Building the Kantorovich potential of four electrons on 8 sites of a square lattice

A finite lattice model has four electrons, at most one per site. The sites are A (0,0), B (1,0), C (2,0), D (0,1), E (1,1), F (0,2), G (1,2), H (2,2):

  A B C
  D E
  F G H

The softened Coulomb pair energy 120/(r + 1) is rounded to w = 60, 50, 40, 37, 31 at squared distances r² = 1, 2, 4, 5, 8. The mean occupations are ρ = A 0.2, B 0.5, C 0.9, D 0.3, E 0.5, F 0.2, G 0.5, H 0.9. A plan is a mixture of configurations (lists of occupied sites) with these means, and V is the least mean repulsion of any plan. No quantum state with these occupations has less.

The pair energies are
   B  C  D  E  F  G  H
A 60 40 60 50 40 37 31
B    60 50 60 37 40 37
C       37 50 31 37 40
D          60 60 50 37
E             50 60 50
F                60 40
G                   60

Given any potential u on the sites, call a configuration's repulsion minus its sum of u its net energy. If c is the lowest of the 70 net energies, averaging gives V ≥ c + Σ u_i ρ_i. Start from the Hartree potential Σ_{j≠i} w_ij ρ_j, rounded: u = A 163, B 172, C 135, D 171, E 188, F 163, G 172, H 135. The lowest is ABFG, with c = 274 − 163 − 172 − 163 − 172 = −396, so V ≥ −396 + 625.5 = 229.5.

If every lowest configuration has at most k electrons in a set S, but ρ(S) > k, raising u on S by δ gains δ(ρ(S) − k), until a fuller configuration ties. Each step scans many sets for an S with a large gain. It lists the configurations that are lowest, then one that ties with them soonest and its present net energy.
1. S = CDH has ρ = 2.1 but gets none from ABFG. ABFH has 1 there, at 245 − 163 − 172 − 163 − 135 = −388, so δ = 8. Now u = (163, 172, 143, 179, 188, 163, 172, 143), c = −396, V ≥ 246.3.
2. S = BCH has ρ = 2.3 but gets at most 2 from ABFG, ABFH, ACDG, ACEF, ACFG, AEFH, BDFH. BCDH has 3 there, at 261 − 172 − 143 − 179 − 143 = −376, so δ = 20. Now u = (163, 192, 163, 179, 188, 163, 172, 163), c = −436, V ≥ 252.3.
3. S = CEGH has ρ = 2.8 but gets at most 2 from ABFH, BCDH, BCFH, BDFH. CDEH has 3 there, at 274 − 163 − 179 − 188 − 163 = −419, so δ = 17. Now u = (163, 192, 180, 179, 205, 163, 189, 180), c = −470, V ≥ 265.9.
4. S = ABEG has ρ = 1.7 but gets 1 from BCDH, BCFH, CDEH. ACEH has 2 there, at 261 − 163 − 180 − 205 − 180 = −467, so δ = 3. Now u = (166, 195, 180, 179, 208, 163, 192, 180), c = −473, V ≥ 268.
5. S = EFG has ρ = 1.2 but gets at most 1 from ACEH, ACGH, BCDH, BCFH, BCGH, CDEH. ACEG has 2 there, at 274 − 166 − 180 − 208 − 192 = −472, so δ = 1. Now u = (166, 195, 180, 179, 209, 164, 193, 180), c = −474, V ≥ 268.2.

The lowest configurations can now be mixed into ρ, and such a plan attains the bound:
probability | configuration | repulsion | sum of u
0.3 | BCGH | 60 + 40 + 37 + 37 + 40 + 60 = 274 | 748
0.3 | CDEH | 37 + 50 + 40 + 60 + 37 + 50 = 274 | 748
0.1 | ACEG | 40 + 50 + 37 + 50 + 37 + 60 = 274 | 748
0.1 | ACGH | 40 + 37 + 31 + 37 + 40 + 60 = 245 | 719
0.1 | BCFH | 60 + 37 + 37 + 31 + 40 + 40 = 245 | 719
0.1 | BEFH | 60 + 37 + 37 + 50 + 50 + 40 = 274 | 748
Hence V = 0.3·274 + 0.3·274 + 0.1·274 + 0.1·245 + 0.1·245 + 0.1·274 = 268.2, which is 44.24 below the mean field, Σ_{i<j} w_ij ρ_i ρ_j = 312.44. Relative to that 44.24, the gap was 87% initially, 50% after step 1, 5.2% after step 3 and 0.45% after step 4.